A wire network of six cells at flux 1/12 per square

· · 1 · · ·
1 1 1 · · ·
2 3 1 1 4 5
· 3 · · 6 ·

Equal digits mark the unit squares of one cell, and thin wires follow the cells' outlines. With f = 1/12 flux quanta per square, bound the lowest eigenvalue λ of (−i d/ds − a)², where a is the vector potential along a wire and junctions are Kirchhoff. In a superconductor, λ sets the Little–Parks shift of Tc.

Bounds are rounded outwards (lower ones down, upper ones up). Percentages come from the printed bounds.

From the picture's lower left corner, the junctions are at A(0, 2), B(1, 2), C(4, 2), D(5, 2), E(1, 1), F(2, 1), G(4, 1), H(5, 1). A ring of length P whose flux is δ from an integer costs at least (2πδ/P)². Share out each wire's kinetic energy among rings:

cells enclosed | wires | P | flux | level | share | share×level ≥
2 | AB AE BE | 4 | 1/12 | π²/576 | 1/3 | 0.0057
3 | BE BF EF | 6 | 1/6 | π²/324 | 1/3 | 0.0101
5 | DH DH′ | 4 | 1/12 | π²/576 | 2/3 | 0.0114
6 | GH GH′ | 4 | 1/12 | π²/576 | 2/3 | 0.0114
1, 2 | AC AE BE BF CG FG | 16 | 7/12 | 25π²/9216 | 1/6 | 0.0044
1, 3 | AB AC BE CG EF FG | 16 | 2/3 | π²/576 | 1/6 | 0.0028
1, 4 | AB AC BF CD DH FG GH | 16 | 7/12 | 25π²/9216 | 1/3 | 0.0089
2, 3 | AB AE BF EF | 8 | 1/4 | π²/256 | 1/6 | 0.0064
1, 2, 3 | AC AE CG EF FG | 16 | 3/4 | π²/1024 | 1/3 | 0.0032
4, 5, 6 | CD CG DH′ GH′ | 8 | 1/4 | π²/256 | 1/3 | 0.0128

No wire's shares may exceed 1 in all, and each wire collects share×level from every ring through it. The phase θ is for later.

wire | cells beside it | ℓ | θ = 2πf∫x dy | share used | cost per probability
AB | 1, 2 | 1 | 0 | 1 | 0.0057 + 0.0028 + 0.0089 + 0.0064 = 0.0238
AC | 1 | 8 | −2π/3 | 1 | 0.0044 + 0.0028 + 0.0089 + 0.0032 = 0.0193
AE | 2 | 2 | 0 | 1 | 0.0057 + 0.0044 + 0.0064 + 0.0032 = 0.0197
BE | 2, 3 | 1 | −π/6 | 1 | 0.0057 + 0.0101 + 0.0044 + 0.0028 = 0.0230
BF | 1, 3 | 2 | −π/3 | 1 | 0.0101 + 0.0044 + 0.0089 + 0.0064 = 0.0298
CD | 4 | 1 | 0 | 2/3 | 0.0089 + 0.0128 = 0.0217
CG | 1, 4 | 1 | −2π/3 | 1 | 0.0044 + 0.0028 + 0.0032 + 0.0128 = 0.0232
DH | 4, 5 | 1 | −5π/6 | 1 | 0.0114 + 0.0089 = 0.0203
DH′ | 5 | 3 | −π | 1 | 0.0114 + 0.0128 = 0.0242
EF | 3 | 3 | π/6 | 1 | 0.0101 + 0.0028 + 0.0064 + 0.0032 = 0.0225
FG | 1 | 2 | 0 | 1 | 0.0044 + 0.0028 + 0.0089 + 0.0032 = 0.0193
GH | 4, 6 | 1 | 0 | 1 | 0.0114 + 0.0089 = 0.0203
GH′ | 6 | 3 | π/6 | 1 | 0.0114 + 0.0128 = 0.0242

The cheapest wire bounds the whole, so λ ≥ 0.0193, set by AC and FG. From above, London's trial state has constant modulus. If its phase winds (1, 0, 0, 0, 0, 0) times around the cells, its loop currents 2πj obey Kirchhoff's equations, with lengths as resistances and winding − flux as the source:

14j₁ − j₂ − 2j₃ − j₄ = 1 − 1/2
−j₁ + 4j₂ − j₃ = −1/12
−2j₁ − j₂ + 6j₃ = −1/6
−j₁ + 4j₄ − j₅ − j₆ = −1/12
−j₄ + 4j₅ = −1/12
−j₄ + 4j₆ = −1/12

Thus j ≈ (0.02941, −0.01876, −0.02110, −0.02731, −0.02766, −0.02766), and Σj×(right side) ≈ 0.02667. Times 4π², over the total length 29, this gives λ ≤ 0.03631. The windings (0, 0, 0, 0, 0, 0) give the next-lowest value, 0.06442.

Solving on each wire gives an exact count. The levels below k² number Σ⌊kℓ/π⌋ plus the negative pivots of the Hermitian matrix with diagonal Σ cot kℓ and off-diagonals −Σexp(iθ)/sin kℓ.

Here every kℓ is below π, so only the pivots count.

k | pivots, A to H | count
0.1889 | 7.81, 9.35, 10.3, 9.29, 3.07, 2.38, 8.93, 0.00091 | 0
0.189 | 7.81, 9.34, 10.3, 9.29, 3.07, 2.38, 8.92, −0.0042 | 1

The count gives 0.035683 ≤ λ ≤ 0.035721. The rings reach 54% of that upper bound, and London's exceeds it by 1.6%.

The three methods at this and other fields:

flux f | rings' bound, best shares | λ | London's bound | windings
1/16 | 0.0181 | 0.0328 to 0.0329 | 0.0363 | (0, 0, 0, 0, 0, 0)
1/12 | 0.0208 | 0.035683 to 0.035721 | 0.0364 | (1, 0, 0, 0, 0, 0)
1/8 | 0.0182 | 0.0427 to 0.0428 | 0.0487 | (1, 0, 0, 0, 0, 0)
3/16 | 0.0365 | 0.0770 to 0.0771 | 0.128 | (1, 0, 0, 0, 0, 0)
1/4 | 0.0454 | 0.0883 to 0.0884 | 0.191 | (1, 0, 1, 0, 0, 0)
3/8 | 0.0216 | 0.0919 to 0.0920 | 0.227 | (2, 0, 1, 1, 0, 0)
1/2 | 0.0385 | 0.0949 to 0.0950 | 0.285 | (3, 0, 1, 1, 0, 0)